Is there a complete gap above band 1 of a rectangular lattice with plane group pm?

An atom in the infinite continuum has H = −∇² + V with

V = −0.3 cos y + 0.2 cos x − 0.3 cos x sin y.

The coordinates are the phases bᵢ·r of the cell's reciprocal basis, so ∇² = ∂x² + 0.5∂y², with energies in units of ħ²b₁²/2m. Reciprocal vectors G = (h, j) have integer entries, and |G|² = h² + 0.5j². Bound Δ = min E₂(k) − max E₁(k), over the whole Brillouin zone of the primitive cell.

Bounds are rounded outwards (lower ones down, upper ones up), and squared distances are rounded up. Percentages and bounds on Δ come from the printed numbers, unless marked “before rounding” or “by slope”.

Term by term V ≥ −(0.3×1 + 0.2×1 + 0.3×1) = −0.8, and subdividing the cell proves V ≥ v = −0.625. Treated as separate oscillators (uncertified), the wells give Δ ≈ 0.024.

well at (in units of π) | per primitive cell | V | curvatures κ | quanta √(2κ) | lowest level
(1, 7/4) | 1 | −0.624 | 0.212, 0.412 | 0.651, 0.908 | 0.156
(0, 1/4) | 1 | −0.224 | 0.0121, 0.212 | 0.156, 0.651 | 0.180

Symmetry and time reversal leave 1/4 of the zone, a quadrilateral with corners Γ = (0, 0), Y = (0, 1/2), X = (1/2, 0) and S = (1/2, 1/2), where |k|² ≤ 3/8. Plane waves up to a cutoff give upper bounds. On the rest H(k) ≥ d(G) = (|G| − |k|max)² − 0.625. If every d exceeds 0.5, subtracting Σ V|G⟩⟨G|V/(d − 0.5) over them (Schur) gives a lower matrix, whose levels below 0.5 are lower bounds at every k. Where a coarse search puts the edges, the two matrices give:

G² up to | waves | least d | E₁ at S | E₂ at Y
2 | 11 | (√3 − 0.612)² − 0.625 ≈ 0.6 | [−0.053, 0.084] | [0.168, 0.213]
5.5 | 27 | (√6 − 0.612)² − 0.625 ≈ 2.8 | [0.07094, 0.07184] | [0.209711, 0.209793]
11 | 51 | (√12 − 0.612)² − 0.625 ≈ 7.5 | [0.071231, 0.071232] | [0.209755, 0.209756]

With 51 waves, the symmetry points and corners show that Δ ≤ 0.21 − 0.071 = 0.139:

k | levels for V = 0 | E₁ | E₂
Γ | 0, 1/2 (×2) | [−0.114, −0.113] | [0.423, 0.424]
Y | 1/8 (×2) | [−0.080, −0.079] | [0.209, 0.210]
X | 1/4 (×2) | [0.041, 0.042] | [0.247, 0.248]
S | 3/8 (×4) | [0.071, 0.072] | [0.278, 0.279]

In between, use that H(k) − |k|² is affine in k. Cut the domain into six cells and freeze the lowest state of each centre. Its energy is at least E₁ and convex in k, so the corners prove E₁ ≤ 0.128:

corners | top Ritz value there
Γ, Y, (1/4, 1/4) | −0.092, −0.039, −0.039
Γ, X, (1/4, 1/4) | −0.099, 0.111, −0.035
(1/4, 1/4), Y, (1/4, 1/2) | −0.023, −0.068, −0.017
(1/4, 1/4), (1/4, 1/2), S | −0.020, −0.015, 0.128
(1/4, 1/4), X, (1/2, 1/4) | −0.007, 0.072, 0.081
(1/4, 1/4), (1/2, 1/4), S | −0.003, 0.081, 0.114

For E₂, cut the domain afresh, and in each cell add to the lower matrix a large multiple of the projector on the centre's lowest state. That has rank one, so the least eigenvalue μ is still at most E₂. For any point c, μ − |k − c|² is concave in k, so its least value at the corners bounds the whole cell. With rounded entries this gives E₂ ≥ 0.180:

corners | μ there | c | squared distance to c | least difference
Γ, (0, 1/4), (1/4, 1/4) | 0.416, 0.282, 0.323 | (0.04, 0.25) | 0.033, 0.002, 0.045 | 0.278
Γ, X, (1/4, 1/4) | 0.421, 0.185, 0.320 | (0.49, 0) | 0.241, 0.001, 0.089 | 0.180
(0, 1/4), Y, (1/4, 1/4) | 0.281, 0.189, 0.322 | Y | 0.032, 0, 0.094 | 0.189
(1/4, 1/4), Y, (1/4, 1/2) | 0.309, 0.203, 0.253 | (0.03, 0.5) | 0.080, 0.001, 0.049 | 0.202
(1/4, 1/4), (1/4, 1/2), S | 0.307, 0.253, 0.232 | (0.42, 0.5) | 0.061, 0.029, 0.007 | 0.224
(1/4, 1/4), X, S | 0.318, 0.226, 0.254 | (0.5, 0.19) | 0.065, 0.019, 0.049 | 0.205

Conversely, E₁ ≥ 0.07123118 at S and E₂ ≤ 0.20975564 at Y, so Δ ≤ 0.13852446. The slack is the distance to that, as a share of its size. Now bisect the worst cell repeatedly, each half keeping its parent's bound if that is better. Here the corner values and distances aren't rounded. For comparison, the last column uses only that √(E + 0.625) has slope at most 1 in k, with at least as many cells.

cells | max E₁ ≤ | min E₂ ≥ | Δ ≥ | slack | time | Δ ≥, by slope
2 + 2 | 0.180 | 0.134 | −0.046 | 133% | 18 ms | −0.941
6 + 6 | 0.128 | 0.185 | 0.057 | 59% | 76 ms | −0.447
24 + 24 | 0.0753 | 0.2096 | 0.1343 | 3.0% | 0.3 s | −0.116
100 + 100 | 0.07123142 | 0.20975559 | 0.13852417 | 0.00021% | 1.2 s | 0.065

So 0.13852417 ≤ Δ ≤ 0.13852446, and the gap is complete. Before rounding, the cutoff's uncertainty in the two levels behind the upper bound makes up 84% of this interval. Discarding the cells whose bounds rule them out puts the maximum within 0.0028 of S and the minimum within 0.0003 of Y, up to symmetry, so the gap is indirect. The oscillator estimate is about 0.17 times the gap.

The same proof at other depths gives:

V scaled by | max E₁ | min E₂ | Δ
0.25 | [0.305, 0.306] | [0.158, 0.159] | [−0.148, −0.146]
0.5 | [0.231, 0.232] | [0.184, 0.185] | [−0.048, −0.046]
0.75 | [0.153, 0.154] | [0.201, 0.202] | [0.047, 0.049]
1 | [0.07123118, 0.07123142] | [0.20975559, 0.20975564] | [0.13852417, 0.13852446]

The gap opens between 0.5 and 0.75 times this depth.